⁸⁶Zr in the p1/2–g9/2 shell model with a Gaussian force

⁸⁶Zr is modelled as two protons and eight neutrons outside an inert ⁷⁶Sr core, in the finite basis of the orbits 1p1/2 and 0g9/2 at ε = 0 and 0.9 MeV. They interact only through the force v exp(−r₁₂²/b²), for oscillator orbitals of length b, with v = −30, −30, 0 and 0 MeV in triplet-even, singlet-even, triplet-odd and singlet-odd states. Bound the ground-state energy E, the lowest of 2,216 levels.

Bounds are rounded outwards (lower ones down, upper ones up). Gaps come from the printed numbers.

Diagonal elements of the interaction V, in MeV:
p1/2–p1/2, J = 0, 1: −0.92, −1.40
p1/2–g9/2, J = 4, 5: −1.11, −0.77 (T = 0) and −0.05, −0.56 (T = 1)
g9/2–g9/2, J = 0…9: −1.67, −1.04, −0.81, −0.75, −0.41, −0.59, −0.25, −0.67, −0.19, −1.69
Between J = 0 pairs in p1/2, g9/2, V ≈ [−0.92, −0.49; −0.49, −1.67].

Average over all determinants of protons (p1/2)², neutrons (p1/2)² (g9/2)⁶. Pair counts times means of the unrounded V, isospin 0 then 1, are 3·(−1.4018) + 3·(−0.9219) for p1/2–p1/2, 6·(−0.9235) + 18·(−0.3328) for p1/2–g9/2 and 15·(−0.3516) for g9/2–g9/2. With Σε = 5.4, this centroid gives E ≤ −18.37.

H is the sum over 45 pairs of V + (ε₁ + ε₂)/9, whose lowest eigenvalues, with their (J, T), are at least −1.753 (0⁺, 1), −1.513 (1⁺, 0), −1.491 (9⁺, 0) and −1.013 (4⁻, 0). So E ≥ 45·(−1.753) ≥ −78.89. By Yang's bound one pair state holds at most 10·16/(2·24) = 10/3 pairs, so filling the multiplets gives E ≥ 10·(−1.753) + 10·(−1.513) + 25·(−1.491) ≥ −69.94.

Minimizing ⟨H⟩ over two-body density matrices that obey necessary conditions gives a lower bound. Coupled to good angular momentum, the matrix has 18 entries, with ⟨T²⟩ ≥ 12. D, Q and G require ⟨O†O⟩ ≥ 0 for O = aa, a†a† and a†a, and T1 and T2 require ⟨O†O + OO†⟩ ≥ 0 for a†a†a† and a†a†a, in blocks labelled by the rank, parity and isospin of O. Where a row's optimum clearly violates a block not yet imposed, one is named. The last row gives up isospin averaging, to fix exactly Z = 2 valence protons.
conditions | blocks, largest size | E ≥ | gap | violated eigenvalue | time
D | 14, 2 | −78.844 | 2591% | G(1⁺, 0): −5.1 | 9 ms
DQ | 28, 2 | −78.643 | 2582% | G(1⁺, 0): −4.1 | 20 ms
DG | 38, 2 | −23.336 | 121% | T2(3/2⁻, 1/2): −0.20 | 20 ms
DQG | 52, 2 | −23.336 | 121% | T2(3/2⁻, 1/2): −0.20 | 30 ms
+T1 | 93, 5 | −23.231 | 116% | T2(3/2⁻, 1/2): −0.20 | 60 ms
+T2 | 140, 16 | −21.301 | 30% | – | 0.1 s
+sharp Z | 156, 32 | −20.658 | 1.8% | – | 0.5 s
From above, Hartree–Fock (0.1 s) gives −19.202 and diagonalization in the better parity sector (1,122 states, 80 ms) gives −20.617. So −20.658 ≤ E ≤ −20.617 MeV, with the lower bound from the +sharp Z row, whose own certificate isn't printed. Gaps to that upper bound are shares of 2.247 MeV, the trial state's gain below the centroid.

In the trial state, the DQG certificate's squares make up its gap of 2.719 MeV (G 95%, D 5%). Of its 24 G blocks, these matter most. Listed, from unrounded values, are the lowest eigenvalue at the DQ optimum, the MeV lost if the block is dropped, its squares' value in the trial state, and the main transitions in its leading square.
block | eigenvalue | loss | value | transitions
(1⁺, 0) | −4.11 | 2.9 | 0.01 | 73% g9/2→g9/2, 27% p1/2→p1/2
(1⁺, 1) | −1.05 | 1.5 | 1.99 | 87% g9/2→g9/2, 13% p1/2→p1/2
(3⁺, 0) | −3.16 | 1.3 | 0.005 | 100% g9/2→g9/2
(5⁻, 0) | −3.61 | 1.3 | 0.24 | 84% g9/2→p1/2, 16% p1/2→g9/2
(0⁺, 1) | 1.58 | 0.32 | 0.29 | 61% p1/2→p1/2, 39% g9/2→g9/2
(7⁺, 0) | −3.15 | 0.11 | 0.01 | 100% g9/2→g9/2
(5⁺, 0) | −3.16 | 0.033 | 0.002 | 100% g9/2→g9/2
(4⁻, 0) | −3.60 | 0.014 | 0.03 | 99% g9/2→p1/2

The orbits' occupations (uncertified), and the number of pairs in the fullest J = 0 isotriplet, with I the total spin:
optimum | p1/2 | g9/2 | pairs | ⟨I²⟩
DQ | 2.11 | 7.89 | 44.82 | −1574.7
DQG | 2.61 | 7.39 | 2.78 | 0.0
+T1 | 2.59 | 7.41 | 2.74 | 18.3
+T2 | 3.21 | 6.79 | 2.54 | 1.5
Hartree–Fock | 4.00 | 6.00 | 3.00 | 16.0
diagonalization | 3.77 | 6.23 | 2.98 | 0

Neighbouring nuclei, with the same H, have these two lower bounds and upper bound:
nucleus | DQG | +T2, proton number fixed exactly | E ≤
⁸⁴Zr | −17.21 | −15.51 | −15.45
⁸⁵Zr | −20.18 | −17.99 | −17.17
⁸⁶Zr | −23.34 | −20.66 | −20.61
⁸⁷Zr | −26.70 | −23.51 | −22.70
⁸⁸Zr | −30.17 | −26.54 | −26.51
Removing a neutron from ⁸⁶Zr changes E by 2.62 to 3.49 MeV. E(⁸⁵Zr) + E(⁸⁷Zr) − 2E(⁸⁶Zr) is between −0.28 and 1.45, which leaves its sign open.